A wire network of five cells at flux 1/6 per square

1 2 · ·
3 4 5 5

Equal digits mark the unit squares of one cell, and thin wires follow the cells' outlines. With f = 1/6 flux quanta per square, bound the lowest eigenvalue λ of (−i d/ds − a)², where a is the vector potential along a wire and junctions are Kirchhoff. In a superconductor, λ sets the Little–Parks shift of Tc.

Bounds are rounded outwards (lower ones down, upper ones up). Percentages come from the printed bounds.

From the picture's lower left corner, the junctions are at A(1, 2), B(0, 1), C(1, 1), D(2, 1), E(1, 0), F(2, 0). A ring of length P whose flux is δ from an integer costs at least (2πδ/P)². Share out each wire's kinetic energy among rings:

cells enclosed | wires | P | flux | level | share | share×level ≥
5 | DF DF′ | 6 | 1/3 | π²/81 | 1/2 | 0.060
1, 2 | AB AD BC CD | 6 | 1/3 | π²/81 | 1/2 | 0.060
1, 3 | AB AC BE CE | 6 | 1/3 | π²/81 | 1/2 | 0.060
4, 5 | CD CE DF′ EF | 8 | 1/2 | π²/64 | 1/2 | 0.077
2, 3, 4 | AC AD BC BE DF EF | 8 | 1/2 | π²/64 | 1/2 | 0.077

No wire's shares may exceed 1 in all, and each wire collects share×level from every ring through it. The phase θ is for later.

wire | cells beside it | ℓ | θ = 2πf∫x dy | share used | cost per probability
AB | 1 | 2 | 0 | 1 | 0.060 + 0.060 = 0.120
AC | 1, 2 | 1 | −π/3 | 1 | 0.060 + 0.077 = 0.137
AD | 2 | 2 | −2π/3 | 1 | 0.060 + 0.077 = 0.137
BC | 1, 3 | 1 | 0 | 1 | 0.060 + 0.077 = 0.137
BE | 3 | 2 | 0 | 1 | 0.060 + 0.077 = 0.137
CD | 2, 4 | 1 | 0 | 1 | 0.060 + 0.077 = 0.137
CE | 3, 4 | 1 | −π/3 | 1 | 0.060 + 0.077 = 0.137
DF | 4, 5 | 1 | −2π/3 | 1 | 0.060 + 0.077 = 0.137
DF′ | 5 | 5 | −4π/3 | 1 | 0.060 + 0.077 = 0.137
EF | 4 | 1 | 0 | 1 | 0.077 + 0.077 = 0.154

The cheapest wire bounds the whole, so λ ≥ 0.120, set by AB. From above, London's trial state has constant modulus. If its phase winds (0, 0, 0, 0, 0) times around the cells, its loop currents 2πj obey Kirchhoff's equations, with lengths as resistances and winding − flux as the source:

4j₁ − j₂ − j₃ = −1/6
−j₁ + 4j₂ − j₄ = −1/6
−j₁ + 4j₃ − j₄ = −1/6
−j₂ − j₃ + 4j₄ − j₅ = −1/6
−j₄ + 6j₅ = −1/3

Thus j ≈ (−0.0864, −0.0894, −0.0894, −0.1046, −0.0730), and Σj×(right side) ≈ 0.08597. Times 4π², over the total length 17, this gives λ ≤ 0.1997. The windings (0, 0, 0, 0, 1) give the next-lowest value, 0.2675.

Solving on each wire gives an exact count. The levels below k² number Σ⌊kℓ/π⌋ plus the negative pivots of the Hermitian matrix with diagonal Σ cot kℓ and off-diagonals −Σexp(iθ)/sin kℓ.

Here every kℓ is below π, so only the pivots count.

k | pivots, A to F | count
0.4396 | 3.78, 3.34, 4.63, 2.09, 1.52, 1.7×10⁻⁵ | 0
0.4397 | 3.78, 3.34, 4.63, 2.09, 1.52, −0.0040 | 1

The count gives 0.193248 ≤ λ ≤ 0.193337. The rings reach 62% of that upper bound, and London's exceeds it by 3.3%.

The three methods at this and other fields:

flux f | rings' bound, best shares | λ | London's bound | windings
1/12 | 0.0335 | 0.0495 to 0.0496 | 0.0500 | (0, 0, 0, 0, 0)
1/6 | 0.127 | 0.193248 to 0.193337 | 0.200 | (0, 0, 0, 0, 0)
1/4 | 0.167 | 0.267 to 0.268 | 0.348 | (0, 0, 0, 0, 1)
1/3 | 0.0978 | 0.227 to 0.228 | 0.437 | (1, 0, 0, 0, 1)
5/12 | 0.0632 | 0.184 to 0.185 | 0.426 | (0, 1, 1, 0, 1)
1/2 | 0.112 | 0.159 to 0.160 | 0.390 | (0, 1, 1, 0, 1)